Whole electrons as constraints: HBCl⁻ as the B–Cl bond stretches, (8e, 7o)

The model geometry is Cs, with these bond lengths in Å: B–Cl 1.93; B–H 1.27. Angle: H–B–Cl 97°. From there B–Cl is set to r = 1.93, 2.8, 3.3 and 3.9 Å, the pieces moving rigidly. At each point H is the Coulomb Hamiltonian of 8 electrons in the 7 active orbitals of a ¹A′ CASSCF/cc-pVDZ solution, with 8 inner orbitals (7 a′, 1 a″) kept full. This finite model is defined by its integrals in double precision, and its lower bounds say nothing about the continuum.

The active orbitals are rotated to diagonalize their Löwdin population on one side of the bond, A (B and H), assigned to A if that exceeds ½, and made natural within each side. At 3.9 Å, A has orbitals 1, 2, 3, 4 and 5 of these (Cs labels):
1 (a′): σ(B–H); H 1s 52%, B 2p 31%
2 (a′): on B; B 2s 70%, B 2p 28%
3 (a′): B 2p
4 (a″): B 2pπ
5 (a′): σ*(B–H); H 1s 46%, B 2p 38%
6 (a″): Cl 3pπ
7 (a′): Cl 3p

E(r) is H's lowest singlet eigenvalue, in millihartree (mEh) from −484.756 hartree, and the stretching energy is E(3.9 Å) − E(1.93 Å). Do the density-matrix lower bounds share out fractions of an electron, and what does it buy to forbid that?

Energy bounds are rounded outwards (lower ones down, upper ones up). The gaps and percentages that follow come from the printed numbers.

⟨H⟩ is linear in the one- and two-electron density matrices (the moments), so its minimum under conditions that every state obeys is a lower bound, here certified in interval arithmetic. The minimizing moments are called the optimum. With annihilators a, occupations n = a†a and their total N, ⟨B†B⟩ ≥ 0 for any linear combination B of monomials aa (D), a†a† (Q) or a†a (G). For aaa (T1) or a†aa (T2), the three-electron terms cancel in ⟨B†B + BB†⟩ ≥ 0. The moments are spin-invariant, and obey the sum rules ⟨X(N − 8)⟩ = ⟨XS_z⟩ = 0 for X = 1 or a†a.

A count K, meaning a sum of occupations with integer coefficients, has integer eigenvalues, so ⟨(K − j)(K − j − 1)⟩ ≥ 0 for every whole j. This cut is linear in the moments. It says that if ⟨K⟩ has the fractional part f, then K's variance is at least f(1 − f), where G only asks for 0.

Full CI gives a numerically exact trial state Ψ, and a stretching energy of 27.496 mEh. Each lower bound below is followed by its gap to the trial energy, as a share of that. N_A counts the active electrons on A, and is listed by its mean and variance (rounded and uncertified).
r | E ≤ | N_A in Ψ | E ≥ by DQG | its N_A | E ≥ by DQG+T1+T2 | its N_A
1.93 Å | −0.418 | 4.608, 0.376 | −5.16 (17%) | 4.613, 0.371 | −0.485 (0.24%) | 4.608, 0.376
2.8 Å | 12.637 | 4.137, 0.123 | 9.93 (9.8%) | 4.144, 0.126 | 12.621 (0.058%) | 4.137, 0.123
3.3 Å | 20.973 | 4.057, 0.055 | 18.85 (7.7%) | 4.060, 0.057 | 20.966 (0.025%) | 4.057, 0.055
3.9 Å | 27.078 | 4.018, 0.018 | 25.264 (6.6%) | 4.020, 0.020 | 27.074 (0.015%) | 4.018, 0.018
At 3.9 Å neither optimum clearly breaks the cut for N_A, but other counts can still be too sharp.

At 3.9 Å, Ψ has the leading weights |2200022⟩ 0.902, |2002022⟩ 0.037, |2020022⟩ 0.032, |2210021⟩ 0.016 (digits are occupations), and the mean occupations 1.98, 1.86, 0.08, 0.08, 0.02, 2.00, 1.98. The DQG optimum has 1.98, 1.85, 0.09, 0.08, 0.02, 2.00, 1.98. A search over coefficients 0 and ±1 now adds, one at a time, cuts that are violated by over 0.001 (n with no arrow counts both spins). Each line describes the optimum under the cuts above it, only the first few are shown, and a sum marked ≈ was taken before rounding. From DQG, each line's cut is the best of up to six tried.

From DQG, where E ≥ 25.264:
K = n₁ + n₃↓ + n₄↑ + n₅ + n₇↓ has the mean 3.0729 and the variance 0.0652, below 0.0729×0.9271 = 0.0676 (in Ψ, 3.0724 and 0.0683). Imposing ⟨(K − 3)(K − 4)⟩ ≥ 0 gives E ≥ 25.348, with 4.6% of the gap closed.

At 2.8 Å, the orbitals are 1 [σ(B–H), a′], 2 [on B, a′], 3 [B 2p, a′], 4 [B 2pπ, a″], 5 [σ*(B–H), a′], 6 [Cl 3pπ, a″] and 7 [Cl 3p, a′], with the first 5 on A. Ψ has the leading weights |2200022⟩ 0.798, |2210021⟩ 0.114, |2002022⟩ 0.035, |2020022⟩ 0.021, and the mean occupations 1.98, 1.87, 0.17, 0.09, 0.02, 1.99, 1.87. The DQG optimum has 1.98, 1.87, 0.18, 0.10, 0.03, 1.99, 1.87.

From DQG, where E ≥ 9.93:
K = n₁ + n₄↑ + n₅ has the mean 2.0517 and the variance 0.0475, below 0.0517×0.9483 = 0.0490 (in Ψ, 2.0497 and 0.0498). Imposing ⟨(K − 2)(K − 3)⟩ ≥ 0 gives E ≥ 9.94, with 0.4% of the gap closed.

The lower bounds after a few rounds of such cuts, with the share of each gap that the cut for N_A alone closes, and that all of them close (– if the search found none violated by over 0.001 at the start, or there was no gap):
r | DQG and cuts | N_A alone | all cuts | DQG+T1+T2 and cuts | N_A alone | all cuts
1.93 Å | −5.16 (17%) | – | – | −0.485 (0.24%) | – | –
2.8 Å | 9.94 (9.8%) | – | 0.4% | 12.621 (0.058%) | – | –
3.3 Å | 18.88 (7.6%) | – | 1.4% | 20.966 (0.025%) | – | –
3.9 Å | 25.348 (6.3%) | – | 4.6% | 27.074 (0.015%) | – | –

At 3.9 Å, DQG with cuts (1.3 s, the whole search included) is still looser than DQG+T1+T2 without (3.0 s). In this orbital space the stretching energy is at least 25.264 − (−0.418) = 25.682 mEh by DQG, and at least 27.074 − (−0.418) = 27.492 by DQG+T1+T2.